Weighted clusters for the spin-1/2 Heisenberg model on a bond-depleted simple cubic lattice, J = (1, 0.2, −1)

Spins 1/2 sit on an infinite simple cubic lattice with 2/9 of its bonds removed. Its 3D cell has three sites (A1, A2, B), and A1(1,0,0) is A1 shifted by (1,0,0) cells. Each cell's seven bonds form three symmetry classes:
class 1, J₁ = 1: A1–A1(1,0,0), A1–A1(0,1,0), A2–A2(1,0,0), A2–A2(0,1,0) (making sheets)
class 2, J₂ = 0.2: A1–A2(0,0,1) (making dimers)
class 3, J₃ = −1: A1–B, A2–B (making three-site paths)
H = Σ J Sᵢ·Sⱼ counts each bond once, with ħ = 1. Bound the ground-state energy per site, e.

Bounds are rounded outwards (lower ones down, upper ones up). Gaps and percentages come from the printed numbers.

Let c₁, c₂, c₃ be the means of ⟨S·S⟩ over each class. Then e = (4/3)c₁ + (1/15)c₂ − (2/3)c₃. Adding angular momenta shows −c₃ ≥ −1/4 on a bond, 4c₁ ≥ −3/2 on a four-arm star (A1, A1(1,0,0), A1(−1,0,0), A1(0,1,0), A1(0,−1,0)) and 4c₁ + c₂ ≥ −7/4 on a five-arm star (A1, A1(1,0,0), A1(−1,0,0), A1(0,1,0), A1(0,−1,0), A2(0,0,1)). Multiplying by 2/3, 4/15 and 1/15 and summing gives e ≥ −0.6834.

Any state bounds e from above. These repeat a unit along the given cell vectors, perhaps with commuting or disjoint gates on top, so that interval arithmetic can evaluate them on the infinite lattice.
optimized unit | repeated by | e ≤
six unentangled spins | (1,1,0) (1,0,−1) (1,−1,0) | −0.5166
six spins with 14 commuting gates exp(−iθSᶻSᶻ), one a bond, in local axes | (1,1,0) (1,0,−1) (1,−1,0) | −0.5888
two 12-site clusters | (2,2,0) (2,−2,0) (1,0,1) | −0.5636
one 12-site cluster joined by two 4-site gates | (2,0,0) (1,0,−1) (0,2,0) | −0.5947

For Anderson's cluster bound, spread one cell's total couplings, 4 for c₁, 0.2 for c₂ and −2 for c₃, over the matching terms in a cluster, to make an operator W. Averaged over its symmetry copies, ⟨W⟩ = 3e in the ground state, so e ≥ λ/3 for its lowest eigenvalue λ. The weights can be tuned, and other terms added with weights that cancel over equivalent places, since neither changes that average. These are six of 43 clusters tried with tuned weights, each the best trade-off of bound and simplicity in its size range, except IV, picked as a weaker contrast:
I, A1 with its six neighbours: A1, A2(0,0,1), B, A1(1,0,0), A1(−1,0,0), A1(0,1,0), A1(0,−1,0)
II, A1 with its six neighbours and two further sites: A1, A1(−1,0,0), A1(1,0,0), A1(0,1,0), A1(0,−1,0), A2(0,0,1), B, A1(−1,1,0), A1(−1,−1,0)
III, A1 with its six neighbours and four further sites: A1, A2(0,0,1), B, A1(1,0,0), A1(−1,0,0), A1(0,1,0), A1(0,−1,0), A1(1,1,0), A1(1,−1,0), A1(−1,1,0), A1(−1,−1,0)
IV, a class-2 bond with its ten neighbours: A1, A2(0,0,1), B, B(0,0,1), A1(1,0,0), A1(−1,0,0), A1(0,1,0), A1(0,−1,0), A2(1,0,1), A2(−1,0,1), A2(0,1,1), A2(0,−1,1)
V, B with its two neighbours and ten further sites: B, A1, A2, A1(0,0,−1), A2(0,0,1), A1(1,0,0), A1(−1,0,0), A1(0,1,0), A1(0,−1,0), A2(1,0,0), A2(−1,0,0), A2(0,1,0), A2(0,−1,0)
VI, A1 with its six neighbours and nine further sites: A1, A2(0,0,1), B, A2, A1(1,0,0), A1(−1,0,0), A1(0,1,0), A1(0,−1,0), A1(1,1,0), A1(1,−1,0), A1(−1,1,0), A1(−1,−1,0), A2(1,0,1), A2(−1,0,1), A2(0,1,1), A2(0,−1,1)

The table has certified lower bounds on e, with the number of free weights in brackets. The gap is from a row's best bound to the best trial state's energy, relative to that energy's magnitude, 0.5947.
cluster | sites | bonds by class | equal weights | tuned weights | added pair terms | added four-site terms | gap | seconds
I | 7 | 4+1+1 | −0.6770 | none free | none free | none free | 14% | <0.1
II | 9 | 8+1+1 | −0.7231 | −0.6751 (4) | −0.6722 (13) | −0.6722 (111) | 13% | 0.5
III | 11 | 12+1+1 | −0.6971 | −0.6632 (1) | −0.6573 (3) | −0.6567 (11) | 10% | 0.2
IV | 12 | 8+5+2 | −0.6844 | −0.6707 (1) | none free | none free | 13% | 0.2
V | 13 | 8+2+2 | −0.6557 | none free | −0.6483 (1) | none free | 9.0% | 0.4
VI | 16 | 16+5+2 | −0.6778 | −0.6507 (4) | −0.6412 (11) | not run | 7.8% | 25
On VI, tuned weights close 33% of the gap from −0.6778 and added pair terms 11%. The 11 sites of III beat the 12 of IV by 0.014.

Number the sites of V from 1 to 13. Each row's terms share its weight evenly.
for | terms | weight
c₁ | 2–6, 2–7, 2–8, 2–9, 3–10, 3–11, 3–12, 3–13 | 4
c₂ | 2–5, 3–4 | 0.2
c₃ | 1–2, 1–3 | −2
For total Sᶻ = 3/2, 5/2, 7/2, 9/2, 11/2, W's lowest levels are −1.9668, −1.9668, −1.9668, −1.5443, −0.5395, and no other sector goes below the least of them. Interval Cholesky factorization proves W ≥ −1.9669, so e ≥ −0.6557.

That optimum still tells apart operators that the lattice makes equivalent. Added terms equalize the set below.
added terms | mean beforehand | weight
S·S on 2–3 | 0.162 | −0.39
S·S on 6–10, 7–11, 8–12, 9–13 | 0.226 | 0.39
The three earlier weights are now 4, 0.2, −2. With this rounding, W ≥ −1.9450, so e ≥ −0.6484, a gain of 0.0073. The table's −0.6483 comes from a separate certificate, with the weights tuned to seven decimals.

The best lower bound is the table's entry for VI with added pair terms, whose certificate isn't printed. So −0.6412 ≤ e ≤ −0.5947, which is 0.0781 to 0.1246 below the unentangled state's −0.5166. Quantum Monte Carlo on 1200 sites at temperature 1/40 gives an uncertified −0.5993 ± 0.0001, 90% of the way from the lower bound to the upper.
uncertified mean | optimum of cluster VI | best trial state | difference × coefficient in e
c₁ | −0.3534 | −0.3233 | 0.0401
c₂ | −0.1569 | −0.1975 | −0.0027
c₃ | 0.2392 | 0.2258 | 0.0089
The last column adds up to 0.0463, which differs from cluster VI's gap of 0.0465 owing to rounding.

Reusing cluster V, without added terms, at other values of J₂ gives these bounds, beside its uncertified means:
J₂ | e ≥ | c₁ | c₂ | c₃
−0.4 | −0.6755 | −0.37 | 0.25 | 0.23
−0.2 | −0.6592 | −0.37 | 0.24 | 0.23
0 | −0.6436 | −0.37 | 0.03 | 0.23
0.4 | −0.6705 | −0.37 | −0.24 | 0.23
0.6 | −0.6878 | −0.36 | −0.28 | 0.23
1 | −0.7297 | −0.35 | −0.35 | 0.23
Used as a trial state at another J₂, the original ground state has energy e + ((1/3)c₂)(J₂ − 0.2), which can't be below that row's bound. Since e ≤ −0.5947, J₂ = 1 gives c₂ ≥ (−0.7297 + 0.5947)/(4/15) ≥ −0.507.